Glauber dynamics of the Ising model with mixed couplings in a field on the martini lattice

Every site of the martini lattice, a honeycomb with every second site replaced by a triangle (each triangle site has 2 triangle bonds and 1 linking bond; each lone site has 3 linking bonds) has a spin + or −. A configuration's weight has a factor 4/5 per triangle bond with equal spins, 6 per linking bond with equal spins and 2 per +. At rate 1 each site is redrawn given the rest. Bound the generator's least nonzero decay rate Δ, for all large periodic systems whose sides are multiples of 6 cells.

All bounds and ranges are rounded outwards (lower limits down, upper ones up). The percentage width comes from the printed bounds.

Dobrushin's bound. A one-site difference between two coupled copies heals at rate 1. It spreads to a neighbour no faster than its influence, the total variation by which it changes that neighbour's law. So Δ ≥ 1 − Σ influence. Throughout, outside neighbours are treated as independent, even if shared or adjacent, which only adds cases. A site's law, as one neighbour (the partner) changes, with one row for each value of its odds:
other neighbours | odds +:− without the partner | P(+) if the partner is +, − | influence
triangle site, triangle bond:
triangle +, linking + | 48:5 | 192/217, 12/13 | 108/2821
triangle +, linking − | 4:15 | 16/91, 1/4 | 27/364
triangle −, linking + | 15:1 | 12/13, 75/79 | 27/1027
triangle −, linking − | 5:12 | 1/4, 25/73 | 27/292
triangle site, linking bond:
triangle ++ | 32:25 | 192/217, 16/91 | 2000/2821
triangle +− | 2:1 | 12/13, 1/4 | 35/52
triangle −− | 25:8 | 75/79, 25/73 | 3500/5767
lone site, linking bond:
linking ++ | 72:1 | 432/433, 12/13 | 420/5629
linking +− | 2:1 | 12/13, 1/4 | 35/52
linking −− | 1:18 | 1/4, 1/109 | 105/436
With the largest influences rounded up, weighting triangle and lone sites 3:5 multiplies each term by the neighbour's weight over the site's, and 1 − max(2·27/292 + (5/3)·35/52, (9/5)·0.709) is about −0.31, so it fails.

Pairs. Minus the generator is a sum H of projectors hₓ = 1 − (conditional average over site x), which commute unless adjacent, so H² ≥ H + Σ{h,h′} over bonds. Also {h,h′} ≥ −c(th + h′/t) for any t > 0, with c the two sites' maximal correlation given the rest. The largest distinct values:
bond | their odds without each other | joint weights | c²
triangle | 48:5, 5:12 | [[192,576], [25,48]] | 5184²/(768·73·217·624) = 729/205933
triangle | 4:15, 4:15 | [[16,75], [75,225]] | 2025²/(91·300·91·300) = 729/132496
triangle | 4:15, 5:12 | [[16,48], [75,144]] | 1296²/(64·219·91·192) = 729/106288
triangle | 5:12, 5:12 | [[25,75], [75,144]] | 2025²/(100·219·100·219) = 729/85264
linking | 32:25, 2:1 | [[192,16], [25,75]] | 14000²/(208·100·217·91) = 0.4772
linking | 32:25, 1:18 | [[192,576], [25,2700]] | 504000²/(768·2725·217·3276) = 0.1707
linking | 2:1, 2:1 | [[12,1], [1,3]] | 35²/(13·4·13·4) = 0.4530
linking | 25:8, 2:1 | [[300,25], [16,48]] | 14000²/(325·64·316·73) = 0.4085
So c ≤ 27/292 on triangle bonds and 0.6908 on linking bonds. Then weighting triangle and lone sites 3:5 multiplies each term by the neighbour's weight over the site's, and 1 − max(2·27/292 + (5/3)·0.6908, (9/5)·0.6908) is about −0.34, so it fails.

Clusters. A semidefinite program shares the products in H² among the bonds and the connected sets of k sites, so that each set's Σb{h,h′} + Σah is ≥ 0 for every boundary. Then Δ ≥ 1 − Σa, summed over the sets that contain a site.
k | shapes | boundary cases | Δ ≥ (each a constant) | Δ ≥ (each a depends on the neighbours) | unknowns in the latter | seconds
2 | 2 | 19 | fails (≈ −0.29) | fails (≈ −0.051) | 20 | 0.04
3 | 3 | 59 | fails (≈ −0.028) | 0.0986 | 66 | 0.1
4 | 4 | 107 | 0.0890 | 0.113 | 110 | 1
5 | 5 | 241 | 0.0928 | 0.114 | 190 | 15
Without the positive products of non-neighbours, k = 5 gives none.

Upper bound. Δ ≤ ⟨H²⟩/⟨H⟩ for any test function. Take Σεₓuₓ, with u = 1, −1 on +, − and ε having phases in multiples of π/3 whose differences have mean cosine −1/2 on triangle bonds and 1 on linking bonds (averaging over the pattern's symmetric images gives every such bond that mean), of size 1:3 on triangle and lone sites. With dₓ = hₓuₓ, the ratio is 1 + 2Σ_bonds Re(ε*ε′)⟨dd′⟩/Σ_sites |ε|²⟨d²⟩. Each average lies between its extremes over all boundary conditions of a surrounding patch:
patch | ⟨d²⟩ triangle | ⟨d²⟩ lone | ⟨dd′⟩ triangle | ⟨dd′⟩ linking | Δ ≤
6 sites (0.01 s) | 0.253 to 0.568 | 0.075 to 0.153 | 0.0091 to 0.0469 | −0.108 to −0.048 | 0.711
10 sites (0.02 s) | 0.32 to 0.427 | 0.087 to 0.147 | 0.0107 to 0.0187 | −0.105 to −0.053 | 0.622
14 sites (0.04 s) | 0.329 to 0.422 | 0.09 to 0.146 | 0.011 to 0.0184 | −0.102 to −0.063 | 0.548
20 sites (1 s) | 0.377 to 0.417 | 0.103 to 0.145 | 0.015 to 0.0179 | −0.101 to −0.073 | 0.469
Per cell, the last is 1 + (−3·0.015 − 18·0.073)/(3·0.417 + 9·0.145). So 0.114 ≤ Δ ≤ 0.469, a width of 76% of the upper bound.